A strict-correlation bound on the ground state of five electrons hopping on 9 sites of a square lattice

A finite lattice model has five spin-polarized electrons, at most one per site. The sites are A (3,0), B (1,1), C (2,1), D (3,1), E (0,2), F (1,2), G (2,2), H (3,2), J (3,3):

        A
    B C D
  E F G H
        J

The gate-screened pair energy 200(1/r − 1/√(r² + 4)) is rounded to w = 111, 60, 29, 23, 13, 11, 10, 7 at squared distances r² = 1, 2, 4, 5, 8, 9, 10, 13. With n_i counting the particles on site i, the Hamiltonian is Ĥ = T + W, where W is the total repulsion and T hops with amplitude −t = −30 along the bonds AD, BC, BF, CD, CG, DH, EF, FG, GH, HJ. E₀ is its lowest eigenvalue.

Bounds are rounded outwards (lower ones down, upper ones up). Gaps come from the printed numbers.

The pair energies are
   B   C   D  E   F   G   H   J
A 23  60 111  7  13  23  29  11
B    111  29 60 111  60  23  13
C        111 23  60 111  60  23
D            10  23  60 111  29
E               111  29  11  10
F                   111  29  23
G                       111  60
H                           111

Upper bounds. Without hopping, the best configuration (list of occupied sites) is ABEGJ, with repulsion 23 + 7 + 23 + 11 + 60 + 60 + 13 + 29 + 10 + 60 = 296, so E₀ ≤ 296. A trial vector from diagonalizing 126 states gives E₀ ≤ 206.19, with ⟨n⟩ = A 0.93, B 0.83, C 0.17, D 0.25, E 0.95, F 0.14, G 0.37, H 0.39, J 0.96 (rounding makes them total 4.99). Gaps are relative to the 89.81 that hopping gains.

Lower bounds. For any potential u, Ĥ = (T + Σ u_i n_i) + (W − Σ u_i n_i). The first part describes free fermions, and is at least the sum of its lowest filled levels, which are rounded down here. The second is classical, and is at least its minimum over the 126 configurations.
1. Take u = 0. The filled levels sum to −77.24 − 45.63 − 27.21 − 14.64 + 0.00 = −164.72. The classical minimum is 296, at ABEGJ. So E₀ ≥ 131.28 (gap 83%).
2. Take the mean field of the trial occupations, Σ_{j≠i} w_ij ⟨n_j⟩, rounded and shifted: u = (0, 68, 196, 156, 7, 204, 153, 150, 14). The filled levels sum to −6.09 + 1.98 + 7.22 + 53.95 + 106.48 = 163.54. The classical minimum is 549 − 713 = −164, at CDEFH. So E₀ ≥ −0.46 (gap 230%).
3. Maximize over u, which is Kohn–Sham theory with the strictly correlated functional, and round: u = (19, 47, 89, 83, 0, 79, 76, 78, 16). The filled levels sum to −16.34 − 5.10 + 7.86 + 16.89 + 49.32 = 52.63. The classical minimum is 303 − 165 = 138, at ABDEJ (tied with ABEGJ, ABEHJ, ACEFH, ACEFJ, ACFHJ and BDEGJ). So E₀ ≥ 190.63 (gap 17%).

Before u is rounded, mixtures of the free ground states and of the classical minima share one density, A 0.88, B 0.78, C 0.22, D 0.25, E 0.92, F 0.22, G 0.43, H 0.36, J 0.93 (uncertified; rounding makes them total 4.99). The determinant of the filled levels is itself a trial state, with energy at most 212.9. The gap of 15.56 has two sources: the trial vector lies 4.43 above step 3's sum of levels and 11.13 above its classical minimum. Eight of the vector's likeliest configurations are
configuration | repulsion W | Σu | W − Σu above its minimum | probability
ABEGJ | 296 | 158 | 0 | 0.255
ABEHJ | 298 | 160 | 0 | 0.238
ABDEJ | 303 | 165 | 0 | 0.131
ABCEJ | 341 | 171 | 32 | 0.066
ACEHJ | 345 | 202 | 5 | 0.040
BDEGJ | 360 | 222 | 0 | 0.033
AEFHJ | 355 | 192 | 25 | 0.031
ADEFJ | 348 | 197 | 13 | 0.021

Changing the hopping, with u optimized anew and each gap relative to that hopping's gain:
t | E₀ ≥, with u = 0 | E₀ ≥, best u | E₀ ≤ | gap
2 | 285.0 | 293.859 | 294.273 | 24%
8 | 252.0 | 278.09 | 281.95 | 27%
20 | 186.2 | 233.77 | 244.48 | 21%
30 | 131.2 | 190.63 | 206.19 | 17%
80 | −143.2 | −56.83 | −22.71 | 11%
200 | −802.0 | −695.37 | −645.65 | 5.3%